Proving the ground-state spin of an eight-site piece of the triangular lattice as a site energy varies

The sites, with one orbital each, lie on a triangular grid:

 1   2   3   4   5
   6           7   8

The 10 nearest-neighbour bonds are 1–2–3–4–5, 7–8, 1–6, 2–6, 4–7, 5–7 and 5–8. The Hamiltonian is H = −t Σ hᵢⱼ + U Σ nᵢ↑nᵢ↓, where hᵢⱼ = Σσ (c†ᵢσ cⱼσ + h.c.) hops along a bond. Here t = 1 and U = 6, so energies are in units of t.

Let H(λ) be this Hamiltonian with the energy of sites 1 and 6 lowered by λ. E(S) is the finite model's lowest energy with six electrons and total spin S. Which spin is lowest at each point of 2 ≤ λ ≤ 5?

Lower bounds are rounded down, intervals where the spin is proved are rounded inwards, and those that contain a crossing outwards. Percentages come from the printed intervals.

Values on a grid prove nothing in between, but each E is a minimum of functions linear in λ, and so is concave. It therefore lies above the chord through any two lower bounds, between their points, and below the straight line ⟨H(λ)⟩ of any one trial state, whose slope is that state's occupation of the shifted sites, with a minus sign. The lower bounds below come from verified Cholesky factorizations (the numbers of multiplets are 1176 for S = 0 and 1512 for S = 1; 4.8 s in all), and the lines from the lowest state at each point, rounded upwards.

λ | E(0) ≥ | line above E(0) | E(1) ≥ | line above E(1) | other spins ≥
2 | −10.6506 | −6.979 − 1.8357λ | −10.2291 | −6.5859 − 1.8215λ | −9.1762
3.5 | −13.4981 | −6.6963 − 1.9433λ | −13.4689 | −5.6081 − 2.2459λ | −12.1408
3.59 | −13.6732 | −6.6824 − 1.9472λ | −13.6716 | −5.5643 − 2.2582λ | −12.3193
4 | −14.4750 | −6.6199 − 1.9637λ | −14.6098 | −5.3313 − 2.3195λ | −13.1336
5 | −16.9020 | −4.2957 − 2.5212λ | −17.0148 | −4.5431 − 2.4943λ | −15.1444

The lines above E(0) from λ = 2 and 3.5 meet at λ ≈ 2.62732, at a height of −11.8020. The nearest rival chord, under E(1), is at −11.5840 there and clears both ends too, so S = 0 on that whole interval. Between λ = 3.59 and 4, the chord under E(1) minus the line −6.6824 − 1.9472λ above E(0) goes from 0.001248 to −0.1386, which gives S = 0 from 3.59 up to 3.5936. Between λ = 4 and 3.59, the chord under E(0) minus the line −5.3313 − 2.3195λ above E(1) goes from 0.1343 to −0.014895, which gives S = 1 from 4 down to 3.631. The points were chosen one at a time, each near the middle of a long stretch that was still open. Using every interval's chords and the lines from its two ends, they decide this much:

point added | proved | share of the range left open
2 and 5 | S = 0 on (2, 2.98); S = 1 on (4.73, 5) | 58%
4 | S = 0 on (2, 3.4); S = 1 on (3.68, 5) | 9.3%
3.5 | S = 0 on (2, 3.585); S = 1 on (3.601, 5) | 0.53%
3.59 | S = 0 on (2, 3.5936); S = 1 on (3.5965, 5) | 0.097%

The singlet and the triplet cross somewhere in 3.5936 ≤ λ ≤ 3.5965. At λ = 3.59 their lines' slopes are −1.9472 and −2.2582, so raising λ favours the triplet.